A two-electron InAs quantum dot in a magnetic field

Two electrons move in a continuous plane with ħω₀ = 3 meV of parabolic confinement and a perpendicular field of 0.7 T. InAs is modelled by one band with m* = 0.023, dielectric constant 15.2 and |g*| = 15, taking 1 hartree = 27211.4 meV and μ_B = 0.057884 meV/T as exact. Is the ground state a singlet or a triplet?

Bounds on ε, on energies and on the fields at which levels change order are rounded outwards (lower ones down, upper ones up). Percentages come from the printed bounds.

In meV, ½ħω_c = 0.057884 × 0.7/0.023 = 1.7617, ħω = √(3² + 1.7617²) = 3.4790, and the effective hartree is 27211.4 × 0.023/15.2² = 2.7089. So the relative motion is p² + r²/4 + λ/r with λ = √(2.7089/3.4790) = 0.88241. If λ/r raises its lowest level of angular momentum m by ε, the energy is 3.4790(2 + m + ε) − 1.7617m, less 15 × 0.057884 × 0.7 = 0.6078 for the triplets of odd m. Only m ≥ 0 can win.

In the free state, Bazley gives ε ≥ min(λ/⟨r⟩, 2), and first order ε ≤ λ⟨r⟩/(2m + 1). The tangent 1/r ≥ 3/2a − r²/2a³ leaves an oscillator.
m | ⟨r⟩ | Bazley | a | tangent | first order
0 | √(π/2) | 0.704 | 1.6 | 0.8273 + 1(√0.5691 − 1), so 0.581 | 1.106
1 | (3/2)√(π/2) | 0.469 | 2.1 | 0.6303 + 2(√0.8094 − 1), so 0.429 | 0.553
2 | (15/8)√(π/2) | 0.375 | 2.5 | 0.5294 + 3(√0.8871 − 1), so 0.354 | 0.415

Now let f be that state times n powers of r. Rayleigh–Ritz gives upper bounds, and the inner projection λ/r ≥ λ|g⟩⟨g|r|g⟩⁻¹⟨g|, on the functions g = (free Hamiltonian − energy)f, gives lower ones.
m | at λ = 0 | simple bounds | n = 8
0 | 6.958 | [9.407, 10.806] | [10.09584, 10.09585]
1 | 8.068 | [9.699, 9.992] | [9.90887, 9.90888]
2 | 10.393 | [11.697, 11.837] | [11.80638, 11.80639]
The tangent at a = 2.9 puts m = 3 above 12.577 even with the Zeeman term, and rises by about 1.6 for each further m. So the ground state is the m = 1 triplet, with the m = 0 singlet 0.18696 to 0.18698 meV higher. Of the listed m, the simple bounds would leave m = 0 and 1 open.

The first five m have these energies at other fields, where a higher m may lie lower.
B (T) | ħω | λ | m = 0 | m = 1 | m = 2 | m = 3 | m = 4
0 | √(9 + 0²) = 3.000 | 0.9502 | [8.876, 8.877] | [10.704, 10.705] | [13.310, 13.311] | [16.101, 16.102] | [18.968, 18.969]
0.175 | √(9 + 0.4404²) = 3.032 | 0.9452 | [8.959, 8.960] | [10.218, 10.219] | [12.565, 12.566] | [14.795, 14.796] | [17.404, 17.405]
0.35 | √(9 + 0.88084²) = 3.1266 | 0.9308 | [9.200, 9.201] | [9.936, 9.937] | [12.083, 12.084] | [13.811, 13.812] | [16.225, 16.226]
1.05 | √(9 + 2.6425²) = 3.9979 | 0.8232 | [11.398, 11.399] | [10.418, 10.419] | [12.223, 12.224] | [12.424, 12.425] | [14.536, 14.537]
1.4 | √(9 + 3.52337²) = 4.62754 | 0.7651 | [12.957, 12.958] | [11.279, 11.280] | [13.098, 13.099] | [12.724, 12.725] | [14.876, 14.877]
2.1 | √(9 + 5.2851²) = 6.0772 | 0.6676 | [16.483, 16.484] | [13.581, 13.582] | [15.616, 15.617] | [14.281, 14.282] | [16.704, 16.705]

These selected pairs of levels provably change order:
m | n | between (T) | width/upper end | time
0 and 1 | 2 | 0.6227 and 0.6251 | 0.38% | 0.30 s
0 and 1 | 3 | 0.62428 and 0.62439 | 0.018% | 0.31 s
0 and 1 | 4 | 0.62435 and 0.62437 | 0.0032% | 0.25 s
1 and 3 | 8 | 3.23693 and 3.23694 | 0.00031% | 0.33 s